Enclosing the natural occupation numbers of 2-methylfuran

2-Methylfuran, C₅H₆O, has the SMILES Cc1ccco1, whose order numbers its heavy atoms. Its heavy atoms are held planar, with these (x, y, z) in Å and their images under x → −x: C1 (0, −0.20, 1.91), C2 (0, −0.05, 0.43), C3 (0, 1.03, −0.42), C4 (0, 0.50, −1.75), C5 (0, −0.85, −1.63), O6 (0, −1.21, −0.31), H on C1 (0.88, −0.74, 2.26), H on C1 (0, 0.79, 2.38). The other hydrogens lie on the outer bisectors, with C–H = 1.09 Å. π means odd in x. Ĥ is the Coulomb Hamiltonian of 8 π electrons (36 more are frozen) in 7 orbitals: π₁² π₂² π₃² π₄² of Hartree–Fock (RHF) in cc-pVDZ, and the 3 virtual π combinations closest to the STO-3G space. Its rounded integrals define a finite-basis problem, not the continuum one. Energies are in mEh, with totals counted from E(RHF) = −267.685 Eh. The Fock levels are π₁ −634 (48% on O6), π₂ −560 (42% on C1), π₃ −389 (36% on C4), π₄ −303, π₅ 252 (33% on C2), π₆ 360 (37% on C4) and π₇ 656. Percentages are uncertified weights of orbitals on atoms and, below, of vectors in excitations i → a of the RHF determinant (only the largest are listed).

ψ is the lowest of 490 ¹A′ states (in Cs), and n₁ ≥ … ≥ n₇ are the eigenvalues of its spin-summed one-electron density matrix. Given sharp floors L under its energy and β under the next level, bound them from the energies E and occupations of trial states φ: configuration interaction truncated by excitation rank. Bounds are rounded outwards. Widths are taken from the printed bounds; other table entries, intermediate steps and diagnostics use unrounded values.

As an exception, sums of occupations come from their rounded bounds. The margin (±) from Weyl's inequality is rounded up.

The second ¹A′ level (40% π₃ → π₅), rounded down, is β = 265. A verified Cholesky factorization of Ĥ − β plus a rank-one term proves that only ψ lies below it (this step needs the whole matrix, and is not timed below). A converged Temple bound gives L ≈ −57.2284. By Eckart, the angle between φ and ψ has sin²θ ≤ (E − L)/(β − L). Half of any orbital's occupation is a probability, sin²α, and no measurement separates two states by more than their angle, so α moves by at most θ. By min–max this holds for each n_k.

CISD lies 2.0776 above L, so θ ≤ arcsin √(2.0776/322.228) ≈ 0.08039. Its n₅ = 0.0667 has α = 0.1836, so ψ's lies between 2 sin²(0.1836 − θ) and 2 sin²(0.1836 + θ), in [0.021, 0.137]. Its n₄ = 1.9338 has α = 1.3879, so ψ's lies between 2 sin²(1.3879 − θ) and 2 sin²(1.3879 + θ), in [1.864, 1.980]. Weyl's inequality with the trace distance gives only n₅ = 0.0667 ± 0.161, which does not even prove it positive. The last column divides by the uncertified true n₅ = 0.0735.
φ | dimension | ms to find φ | E − L | θ ≤ | true θ (uncertified) | n₄ of φ | of ψ | n₅ of φ | of ψ | width/n₅
RHF | 1 | <0.1 | 57.2 | 0.436 | 0.26 | 2 | [1.644, 2] | 0 | [0, 0.356] | 4.8
CISD | 91 | 0.5 | 2.08 | 0.0804 | 0.036 | 1.9338 | [1.864, 1.980] | 0.0667 | [0.021, 0.137] | 1.6
CISDT | 255 | 2 | 1.86 | 0.0761 | 0.034 | 1.9335 | [1.868, 1.978] | 0.0672 | [0.023, 0.133] | 1.5
CISDTQ | 420 | 7 | 0.0147 | 0.00675 | 0.0022 | 1.9272 | [1.922, 1.933] | 0.0735 | [0.068, 0.079] | 0.15
CISDTQ5 | 480 | 10 | 0.0117 | 0.00604 | 0.0019 | 1.9272 | [1.9225, 1.9317] | 0.0735 | [0.0690, 0.0781] | 0.12

With CISDTQ5's θ ≤ 0.00604:
occupation | φ's natural orbital | in φ | α | in ψ
n₁ | 73% π₁ | 1.9940 | 1.5160 | [1.9926, 1.9953]
n₂ | 83% π₂ | 1.9899 | 1.4996 | [1.9881, 1.9916]
n₃ | 88% π₃ | 1.9550 | 1.4202 | [1.9513, 1.9586]
n₄ | 98% π₄ | 1.9272 | 1.3788 | [1.9225, 1.9317]
n₅ | 99% π₅ | 0.0735 | 0.1929 | [0.0690, 0.0781]
n₆ | 99% π₆ | 0.0504 | 0.1594 | [0.0467, 0.0543]
n₇ | 99% π₇ | 0.0100 | 0.0709 | [0.0083, 0.0119]

The weak occupations, from n₅ on, add up to [0.124, 0.145], while 8 less the others gives [0.122, 0.146]. Between 0.02 and 1.98, a common rule for choosing active orbitals, lie n₃ to n₆, and provably no others. Lowering L by 0.1 would widen n₅ to [0.060, 0.089], by 1 to [0.037, 0.122] and by 10 to [0.0006, 0.2580].

Varying C1–C2 (moving its two sides rigidly), with new orbitals, CISDTQ5 gives:
C1–C2 | E − L | β − L | θ ≤ | n₄ of φ | of ψ | n₅ of φ | of ψ
1.30 Å | 0.0110 | 321 | 0.00586 | 1.9273 (π₄) | [1.9228, 1.9317] | 0.0729 (π₅) | [0.0685, 0.0774]
1.49 Å | 0.0117 | 322 | 0.00604 | 1.9272 (π₄) | [1.9225, 1.9317] | 0.0735 (π₅) | [0.0690, 0.0781]
1.60 Å | 0.0120 | 323 | 0.00610 | 1.9270 (π₄) | [1.9223, 1.9316] | 0.0738 (π₅) | [0.0692, 0.0785]
1.80 Å | 0.0124 | 324 | 0.00619 | 1.9268 (π₄) | [1.9220, 1.9314] | 0.0742 (π₅) | [0.0695, 0.0790]